Twelve spin-½ electrons on Haldane's sphere at 2l = 8 with V₀ and V₁ repulsion, total spin 1

N = 12 spin-½ electrons share the 9 orbitals of one Landau level on a sphere, a finite shell with l = 4. That is the value 2l = (3/4) N − 1 of the singlet ν = 4/3 state. With n_m the number of pairs of angular momentum 2l − m (spin triplets for odd m, singlets otherwise), and Haldane's pseudopotentials V_m as coefficients,
H = n₀ + 0.75 n₁.
Bound the lowest energy E with total spin S = 1.

Bounds are rounded outwards (lower ones down, upper ones up), and the certificate's constant down. Gaps come from the printed numbers, and the shares of the excess are rounded to sum to 100%.

The 9 numbers n_m ≥ 0 sum to 66, of which S(S + 1)/2 + 3N(N − 2)/8 = 46 are triplets. Spread evenly over the pair states they give 21.931, the mean energy of all 3,402 states with S = S_z = 1. The best S = 1 vector in 328 occupation states (50 ms) gives E ≤ 19.296. Gaps to the upper bound are given as shares of the 2.635 gained below that mean.

Minimizing ⟨H⟩ over mean n_m, under conditions that every state obeys, bounds E from below. The rank-k density multipole has the square G_k = 12 + 2 Σ R_k(m) n_m ≥ 0, where the 6j symbol in R_k(m) = 9(−1)^m{4 4 8−m; 4 4 k} makes it a polynomial in x = (8 − m)(9 − m)/40 − 1: R₁ = x, R₂ = (120 x² + 3 x − 40)/77. The spin density gives G′_k = 36 + 2 (Σ_triplet − 3 Σ_singlet) R_k n_m ≥ 0. The six holes form h_m = n_m − (1/3) w_m ≥ 0 pairs in a channel of w_m states, so n₀ ≥ 17/3, n₁ ≥ 15, n₂ ≥ 13/3 and so on.
With G₁ alone, the minimum 5.192 has n₁ = 90/13, n₂ = 20 and n₃ = 508/13, where R₁ ≈ 0.400, 0.050, −0.250 and G₁ = 0.
With G₁ and G₂ alone, the minimum 13.512 has n₀ = 554/41, n₂ = 266/41, n₃ ≈ 37.95 and n₇ = 330/41, where R₂ ≈ 0.509, −0.514, −0.432, 0.850 and G₁ = G₂ = 0.
With G₁, …, G₅ alone, the minimum 14.050 has n₀ ≈ 14.05, n₂ ≈ 5.95, n₃ ≈ 34.75, n₅ ≈ 7.36 and n₇ ≈ 3.90, where R₅ ≈ 0.028, 0.421, −0.295, 0.318, −0.250 and G₁ = G₂ = G₅ = 0.
With G₁, …, G₆ alone, the minimum 15.641 has n₀ = 215/18, n₁ ≈ 4.93, n₂ = 145/18, n₃ ≈ 24.04 and n₅ ≈ 17.03, where R₆ ≈ 0.006, −0.053, 0.210, −0.421, 0.155 and G₁ = G₂ = G₆ = 0.
Each row gives the bound, and the multipole that its minimum violates most (relative to its constant term), both from unrounded n_m.
conditions | E ≥ | gap | worst multipole | time
G_k, k ≤ 1 | 5.192 | 535% | G₂ = −46 | <1 ms
G_k, k ≤ 2 | 13.512 | 220% | G′₁ = −65 | <1 ms
G_k, k ≤ 3 | 13.512 | 220% | G′₁ = −65 | <1 ms
G_k, k ≤ 4 | 13.512 | 220% | G′₁ = −65 | <1 ms
G_k, k ≤ 5 | 14.050 | 199% | G′₁ = −68 | <1 ms
G_k, k ≤ 6 | 15.641 | 139% | G′₁ = −56 | 1 ms
G_k, k ≤ 8 | 16.054 | 123% | G′₁ = −25 | 1 ms
all G_k, G′_k | 17.038 | 86% | all ≥ 0 | 2 ms
+ holes | 17.965 | 51% | all ≥ 0 | 3 ms

A rounded certificate for the full linear program subtracts
0.3821 G₁ + 0.2087 G₂ + 0.1793 h₁ + 0.2683 h₄ + 0.0732 h₅ + 0.2341 h₆ + 0.1707 h₈ + 0.1951 (triplets − 46)
from H, leaving the constant 6.33886 and pair energies ≥ 0.17610. So E ≥ 66·0.17610 + 6.33886 ≥ 17.961. The best trial state's excess of 1.335 over that sits, by unrounded values, in h₁ (33%), G₂ (27%), h₄ (17%), h₅ (12%) and G₁ (8%), with the other 3% in smaller terms. The unrounded certificate, which isn't printed, proves the stronger 17.965.

For cubic O, O†O + OO† has no three-body part, so it constrains the n_m too. Its positivity for O = a†a†a† (T1: 18 blocks up to 3×3, 30 ms) leaves the bound as it is. Adding O = a†a†a (T2: 24 blocks up to 9×9, 70 ms) gives 18.605 (gap 26%). In all, 18.605 ≤ E ≤ 19.296, with the lower bound from the run with T2, whose own certificate isn't printed.

The mean n_m at each optimum, and the structure factor from all the unrounded n_m (uncertified):
m | x | spread evenly | linear program | + T1, T2 | best trial
0 | 0.80 | 7.56 | 6.72 | 7.20 | 6.21
1 | 0.40 | 19.17 | 15.00 | 15.20 | 17.45
2 | 0.05 | 5.78 | 8.28 | 7.02 | 7.78
3 | −0.25 | 14.06 | 18.80 | 18.25 | 14.97
4 | −0.50 | 4.00 | 3.00 | 3.38 | 3.84
5 | −0.70 | 8.94 | 7.00 | 8.38 | 9.13
6 | −0.85 | 2.22 | 1.67 | 1.88 | 1.80
7 | −0.95 | 3.83 | 5.20 | 4.16 | 4.45
8 | −1.00 | 0.44 | 0.33 | 0.52 | 0.37
G_k/12 for k = 1, …, 8, linear program: 0, 0, 0.60, 1.31, 0.31, 0.07, 0.44, 0.17.
+ T1, T2: 0.00, 0.13, 0.78, 1.02, 0.32, 0.15, 0.27, 0.31.
Best trial: 0.03, 0.14, 0.41, 0.67, 0.49, 0.41, 0.38, 0.23.

The same conditions, spin by spin:
S | E ≥ | E ≤
0 | 18.366 | 18.823
1 | 18.605 | 19.296
2 | 19.139 | 19.707
3 | 20.117 | 20.667
The ground state must have S = 0 or 1. A Zeeman term −B S_z forces S = 3 when B > 1.528, and can't when 0 ≤ B < 0.431.